N-representability conditions beyond T1 and T2: 4 electrons in 5 orbitals of triplet methylnitrene with its C–H3, C–H4 and C–H5 bonds stretched to 2.30 Å

Triplet methylnitrene (CH₃N, SMILES C[N]), with its C–H3, C–H4 and C–H5 bonds stretched from 1.10 to 2.30 Å. Bond lengths in Å: C–N 1.35. We keep 4 electrons in 5 localized ROHF/cc-pVDZ orbitals of the triplet, and freeze the other 12. Filled in the mean field: 1 = π(C–N). Half filled: 2 = s(H3) − s(H5), 3 = s(H4) − s(H5). Empty: 4 = sp(C) − s(H3) − s(H4) − s(H5), 5 = π*(C–N).

H = Σ h_pq E_pq + ½ Σ (pq|rs)(E_pq E_rs − δ_qr E_ps), where E_pq = a_p†a_q + b_p†b_q, and a and b annihilate up and down electrons. Our bounds are for this finite model, defined by these rounded integrals, with h_pq = h_qp, (pq|rs) = (qp|rs) = (rs|pq) and all others zero. Repulsion integrals under 10 were replaced by their mean field. All energies are in millihartree.
h11 = −1296, h22 = −980, h33 = −980, h44 = −1007, h55 = −1003, h12 = −24, h13 = 24, h15 = −9, h23 = −14, h25 = 42, h35 = −42
(11|11) = 459, (11|22) = 222, (11|33) = 222, (11|44) = 253, (11|55) = 472, (22|22) = 353, (22|33) = 216, (22|44) = 286, (22|55) = 227, (33|33) = 353, (33|44) = 286, (33|55) = 227, (44|44) = 312, (44|55) = 278, (55|55) = 521
(12|12) = 19, (13|13) = 19, (14|14) = 10, (15|15) = 141, (23|23) = 69, (24|24) = 119, (25|25) = 12, (34|34) = 119, (35|35) = 12, (45|45) = 19
(11|12) = 47, (11|13) = −47, (11|15) = −25, (11|25) = −30, (11|35) = 30, (22|12) = −23, (22|14) = 18, (22|15) = 11, (22|24) = −64, (22|25) = 18, (22|34) = 64, (22|45) = −21, (33|13) = 23, (33|14) = −18, (33|15) = 11, (33|24) = 64, (33|34) = −64, (33|35) = −18, (33|45) = 21, (44|12) = −10, (44|13) = 10, (44|15) = 43, (44|25) = 11, (44|35) = −11, (55|12) = 46, (55|13) = −46, (55|25) = −28, (55|35) = 28
(12|13) = −14, (12|15) = −22, (12|23) = 11, (12|24) = 21, (12|25) = −13, (12|35) = 10, (13|15) = 22, (13|23) = −11, (13|25) = 10, (13|34) = −21, (13|35) = −13, (14|24) = −16, (14|34) = 16, (15|25) = 26, (15|35) = −26, (23|24) = 64, (23|34) = 64, (24|25) = −15, (24|45) = 19, (34|35) = 15, (34|45) = −19

We want a narrow window on the energy E of the lowest triplet. What should we reach for if even the three-index conditions T1 and T2 aren't enough? The variational 2-RDM (two-electron reduced density matrix) lower bound, or bootstrap, is a semidefinite program. Its unknowns are the one- and two-body moments (expectation values), and it minimizes ⟨H⟩ under conditions that the true state meets. The moments that it finds, the minimizer, need not be those of any state. They can be taken real, and averaged over spin rotations. For an open shell, averaging over rotations makes the program smaller but the bound weaker. We start with the sum rules ⟨N⟩ = 4, ⟨E_pq N⟩ = 4⟨E_pq⟩ and ⟨S²⟩ = 2, and with ⟨O†O⟩ ≥ 0 for every O that removes two electrons (the P condition), adds two (Q) or moves one (G). Once we have added the three-index conditions, we set a target for the gap. At each step we try several further conditions, and keep the cheapest that meets the target, or else the cheapest that gains at least nine tenths as much as the best.

For orbital 1, say, α1 = a1†a1, β1 = b1†b1, α1′ = 1 − α1, n1 = E11, m1 = 2 − n1, q1 = n1 − 1, S1 is its spin, and z1 and s1 project on zero and single occupation. A configuration lists the number of electrons in each orbital. The upper bound comes from a trial state, here the lowest triplet eigenvector, at −3168.377. Its main configurations, with their weights rounded down, are 21100 39.6%, 11110 17.5%, 12100 8.4%, 11200 8.4%, 11020 7.1%, 10120 7.1%. Numbers are computed in floating point unless they are called proved. Proved bounds are rounded outwards. Unproved energies and gains can be off by 1 in their last digit, as we round them so that they add up. Working uses the printed numbers, an expectation value given without working uses the unrounded moments, and a 0 may be a small number rounded.

P, Q and G give −3184.631, which leaves a gap of 16.254. We show a few of the moments, rounded, in units of 10⁻³. We mostly pick ones that differ a lot from the trial state's, or that a test below depends on.
moment | meaning | trial state | minimizer
s2 | orbital 2 singly occupied | 806 | 883
s3 | orbital 3 singly occupied | 806 | 883
S1·S2 | spin correlation of π(C–N) and orbital 2 | 32 | −59
S1·S3 | spin correlation of π(C–N) and orbital 3 | 32 | −59
S2·S3 | spin correlation of orbital 2 and orbital 3 | −32 | 93
E21 | an electron from π(C–N) to orbital 2 | −214 | −219
E31 | an electron from π(C–N) to orbital 3 | 214 | 219
Against the trial state, the minimizer changes the terms of H that move no electrons by −26.89. Among the others, it saves most on moving an electron from π(C–N) to orbital 2 (−11.79), then an electron from π(C–N) to orbital 3 (−11.79), then a pair from π(C–N) to π*(C–N) (−8.08).

Erdahl's T1 condition is ⟨O†O + OO†⟩ ≥ 0 for any sum O of products of three annihilators. The three-body terms cancel. T2 is like T1, but for products of a creator followed by two annihilators. The negative eigenvalues of the whole T1 matrix, over spin orbitals, add up to −679 in those units, with most weight on products of the orbitals 234 (10%), 123 (9%), 114 (8%) and 124 (7%). Those of T2 add up to −2331, led by 1†14 (8%), 1†12 (4%), 1†13 (4%) and 1†23 (4%).

To find the numbered tests, we scan thousands of simple inequalities at the minimizer, and pick a few that it breaks, favouring short ones with a large estimated gain.

(1) This tests the amplitude for moving a pair from π(C–N) to orbital 2 with the T1 operators u = a1b1a4, v = a2b2a4 and w = a3b3a4, writing (u,v) for ⟨u†v + vu†⟩.
(u,u) = ⟨α1β1α4 + α1′β1′α4′⟩ = ⟨½ n4 + z1 − ½ m1n4⟩ = ½(512) + 82 − ½(616) = 30
(v,v) = ⟨α2β2α4 + α2′β2′α4′⟩ = ⟨½ − ½ q2 − ½ s2 + ½ q2n4⟩ = 500 − ½(8) − ½(883) + ½(−92) = 8.5
(w,w) = ⟨α3β3α4 + α3′β3′α4′⟩ = ⟨½ − ½ q3 − ½ s3 + ½ q3n4⟩ = 500 − ½(8) − ½(883) + ½(−92) = 8.5
(u,v) = ⟨a2†b2†b1a1⟩ = ⟨½ E21²⟩ = ½(−36) = −18
(u,w) = ⟨a3†b3†b1a1⟩ = ⟨½ E31²⟩ = ½(−36) = −18
(v,w) = ⟨a3†b3†b2a2⟩ = ⟨½ E32²⟩ = ½(−13) = −6.5
For O = u + v + w, (O,O) = 30 + 8.5 + 8.5 + 2(−18) + 2(−18) + 2(−6.5) = −38, which is impossible. The trial state gives 63.

T2′ extends T2 by letting each of its two squares add its own single annihilators, on any of the same orbitals, to O.
Adding all of T1, which costs 875, leaves 5.952. Adding all of T2′ as well, which costs 10455, leaves 1.255.

Step 1. Together they give −3169.632, which leaves a gap of 1.255. We set a target of 0.1. The unit is now 10⁻⁴.
moment | meaning | trial state | minimizer
S1·S4 | spin correlation of π(C–N) and orbital 4 | 442 | −119
S2·S4 | spin correlation of orbital 2 and orbital 4 | 43 | 462
S3·S4 | spin correlation of orbital 3 and orbital 4 | 43 | 462
E21 | an electron from π(C–N) to orbital 2 | −2142 | −2211
E31 | an electron from π(C–N) to orbital 3 | 2142 | 2211
Against the trial state, the minimizer changes the terms of H that move no electrons by −7.44. Among the others, it saves most on moving an electron from π(C–N) to orbital 2 (−10.73), then an electron from π(C–N) to orbital 3 (−10.73), then two electrons from orbital 2 to orbitals 3 and 4 (−5.19).

We can ask that a few orbitals have a positive reduced density matrix, with only the electron numbers and spins that the other orbitals can complete. Its higher moments are new unknowns, shared with any other condition on those orbitals. Three-positivity is ⟨O†O⟩ ≥ 0 for every O with terms of degree one and three, with the three-body moments as new unknowns.
A condition's cost is its number of Lagrange multipliers: one for an equation or inequality, and r(r + 1)/2 for each spin block with r rows, which makes 1000 for P, Q and G. Its least eigenvalue is that of its matrix at the current minimizer, in the moments' units, with a row for each distinct product of operators. Its gain is the rise in the bound when we add it and solve again. A density matrix has a row for each allowed state. Higher moments are chosen to make the least eigenvalue as large as possible, even where kept conditions share them.
To search for good orbitals for a type and size of condition, we find its least eigenvalue on up to 20 sets, and try those where it is lowest.
condition | cost | least eigenvalue | gain
density matrix of {2,3,4} | 76 | −0.19 | 0.011
density matrix of {1,2,3,4} | 361 | −7.6 | 0.839
density matrix of {1,2,3,5} | 361 | −5.6 | 0.673
density matrix of {2,3,4,5} | 361 | −3.4 | 0.465
density matrices of all triples | 760 | −2.5 | 0.114
three-positivity on {1,2,3,5} | 5732 | −12 | 0.205
We keep the density matrix of {1,2,3,4}, and the gap falls to 0.416.

Step 2.
moment | meaning | trial state | minimizer
S1·S2 | spin correlation of π(C–N) and orbital 2 | 320 | 94
S1·S3 | spin correlation of π(C–N) and orbital 3 | 320 | 94
S1·S4 | spin correlation of π(C–N) and orbital 4 | 442 | 156
E21 | an electron from π(C–N) to orbital 2 | −2142 | −2170
E31 | an electron from π(C–N) to orbital 3 | 2142 | 2170

The Brillouin conditions are ⟨[H, E_pq]⟩ = 0, which holds in any eigenstate.
condition | cost | least eigenvalue | gain
Brillouin conditions | 10 | – | 0.001
density matrix of {1,4,5} | 76 | 0.29 | 0.000
density matrix of {1,2,3,5} | 361 | −1.4 | 0.341
density matrix of {1,2,4,5} | 361 | −0.68 | 0.184
density matrix of {1,3,4,5} | 361 | −0.68 | 0.184
three-positivity on {1,2,3,5} | 5732 | −6.7 | 0.186
We keep the density matrix of {1,2,3,5}, and the gap falls to 0.075.

These two additions cost 722, and meet the target. Leaving out each addition in turn would lose 0.507 and 0.341. With our additions but without T2′, the gap would be 0.467. For the member of the multiplet with Sz = S, which S₊ annihilates, instead of the average over rotations, P, Q, G, T1 and T2′ alone would leave 0.000.

For the member of the multiplet with Sz = S, which S₊ annihilates, instead of the average over rotations, P, Q and G alone would cost 2795 and leave an energy gap of 0.253.

For the conditions that we kept, the Lagrange multipliers write H as a constant plus terms with nonnegative expectation values (a sum-of-squares certificate, too long to print). Rounding them and the trial state, checking in exact arithmetic and rounding the result outwards proves −3168.453 ≤ E ≤ −3168.377.
Evaluating the certificate in the trial state shows where the remaining gap is, rounded so as to add up: 0.015 in P, 0.005 in all of T1, 0.031 in all of T2′, 0.009 in the density matrix of {1,2,3,4} and 0.015 in the density matrix of {1,2,3,5}. The other conditions have under 0.001 each.